Diffusion coefficient of an exclusion process whose hops depend on four neighbours

Each site of an infinite chain is empty (0) or holds a particle (1). Strings of adjacent sites change at these rates:
001000 ⇌ 000100: 5 both ways
001001 ⇌ 000101: 1 both ways
001010 ⇌ 000110: 3 both ways
001011 ⇌ 000111: 1 both ways
011000 ⇌ 010100: 3 both ways
011001 ⇌ 010101: 1 both ways
011010 ⇌ 010110: 2 both ways
011011 ⇌ 010111: 1 both ways
101000 ⇌ 100100: 1 both ways
101001 ⇌ 100101: 5 both ways
101010 ⇌ 100110: 1 both ways
101011 ⇌ 100111: 1 both ways
111000 ⇌ 110100: 1 both ways
111001 ⇌ 110101: 1 both ways
111010 ⇌ 110110: 1 both ways
111011 ⇌ 110111: 2 both ways
In equilibrium the sites are independent, and 0, 1 have probabilities 1/4, 3/4. Particles are conserved, so there is no gap: if nothing else is conserved, hydrodynamics predicts that a wave of small wave number k relaxes at the rate Dk². Bound the Green–Kubo coefficient D.

Bounds are rounded outwards (lower ones down, upper ones up). Percentages come from the printed bounds, and the one after “at least” is rounded down.

The density is 3/4, and the particle number's variance per site is χ = 3/16. By the Varadhan–Spohn formula, Dχ is the infimum of ΣPc(d + δG)². The sum is over the forward moves, of probability P, rate c and particle displacement d, and δG is the change in any weighted count G of local patterns. G = 0 gives Dχ ≤ (3/4096)(5) + (9/4096) + (9/4096)(3) + (27/4096) + (9/4096)(3) + (27/4096) + (27/4096)(2) + (81/4096) + (9/4096) + (27/4096)(5) + (27/4096) + (81/4096) + (27/4096) + (81/4096) + (81/4096) + (243/4096)(2) = 597/2048, so D ≤ 199/128.

Upper bounds. Let N count a pattern, with * for any site. Scaling one count optimally removes b²/A, where b = ΣPc·d·δG and A = ΣPc·δG². For G = N(1*111) − N(111*1), the flux Pc, in units of 1/1048576, splits by (d, δG) as (1, −1): 29970, (1, 0): 218265, (1, 1): 46008, (1, 2): 11421. The distinct gains from a pattern of up to 5 sites that contains no 0, alone or less its mirror image:
G | b | A | D ≤
N(1*11) | 297/16384 | 0.1129 | 1.540
N(1**11) | 27/32768 | 0.1796 | 1.555
N(1*111) | 0.01854 | 0.1143 | 1.539
N(1*11) − N(11*1) | 297/8192 | 0.1458 | 1.507
N(1**11) − N(11**1) | 27/16384 | 0.08518 | 1.555
N(1*111) − N(111*1) | 0.03708 | 0.1160 | 1.492
Together, N(1*111) − N(111*1) and N(1**11) − N(11**1) have A = [[60831/524288,16767/524288], [16767/524288,22329/262144]] and b = (0.03708, 27/16384). The weights −A⁻¹b = (−0.351, 0.112) remove b·A⁻¹b, and give D ≤ 1.487.

Lower bounds. Take other reversible rates a, of either sign, on the same moves, such that forward minus backward rates in a window equal h(window less its last site) − h(window less its first). Then ΣPa·δG = 0 for every G, and Cauchy–Schwarz gives Dχ ≥ (ΣPad)²/Σ(Pa²/c).
With each rule padded to 6 sites, take a = 11 for 001000→000100, 10 for 001001→000101, 6 for 001010→000110, 9 for 001011→000111, 6 for 011000→010100, 5 for 011001→010101, 5 for 011010→010110, 8 for 011011→010111, 10 for 101000→100100, 9 for 101001→100101, 5 for 101010→100110, 8 for 101011→100111, 9 for 111000→110100, 8 for 111001→110101, 8 for 111010→110110, 11 for 111011→110111. Then h = 11[**1**] − [**1*1] − 5[**11*] + 4[**111] + [*1**1] + 4[*1*1*] − 4[*1*11] − 5[*11**] + 4[*111*] + [1**1*] − [1*1**] − 4[11*1*] + 4[111**], where brackets test a pattern. So Dχ ≥ (105/64)²/(44025/4096), and D ≥ 784/587.

Optimizing over all patterns, or all such rates, within a window:
sites | independent choices of a | D ≥ | D ≤ | seconds
2 | – | – | 1.555 | <0.01
3 | – | – | 1.555 | <0.01
4 | – | – | 1.507 | <0.01
5 | – | – | 1.487 | 0.01
6 | 4 | 1.336 | 1.437 | 0.04
7 | – | – | 1.431 | 0.2
8 | 10 | 1.359 | 1.429 | 0.7
10 | 32 | 1.396 | – | 1

So 1.396 ≤ D ≤ 1.429, a width of 2.3% of the upper bound. The uncorrelated estimate G = 0 is too high by at least 8.7%. With the same rates at other densities (a on 8 sites, G on 7):
density | bound from G = 0 | D ≥ | D ≤
1/4 | 2.868 | 2.411 | 2.659
1/2 | 1.875 | 1.398 | 1.653
9/10 | 1.701 | 1.653 | 1.667
27/28 | 1.871 | 1.863 | 1.866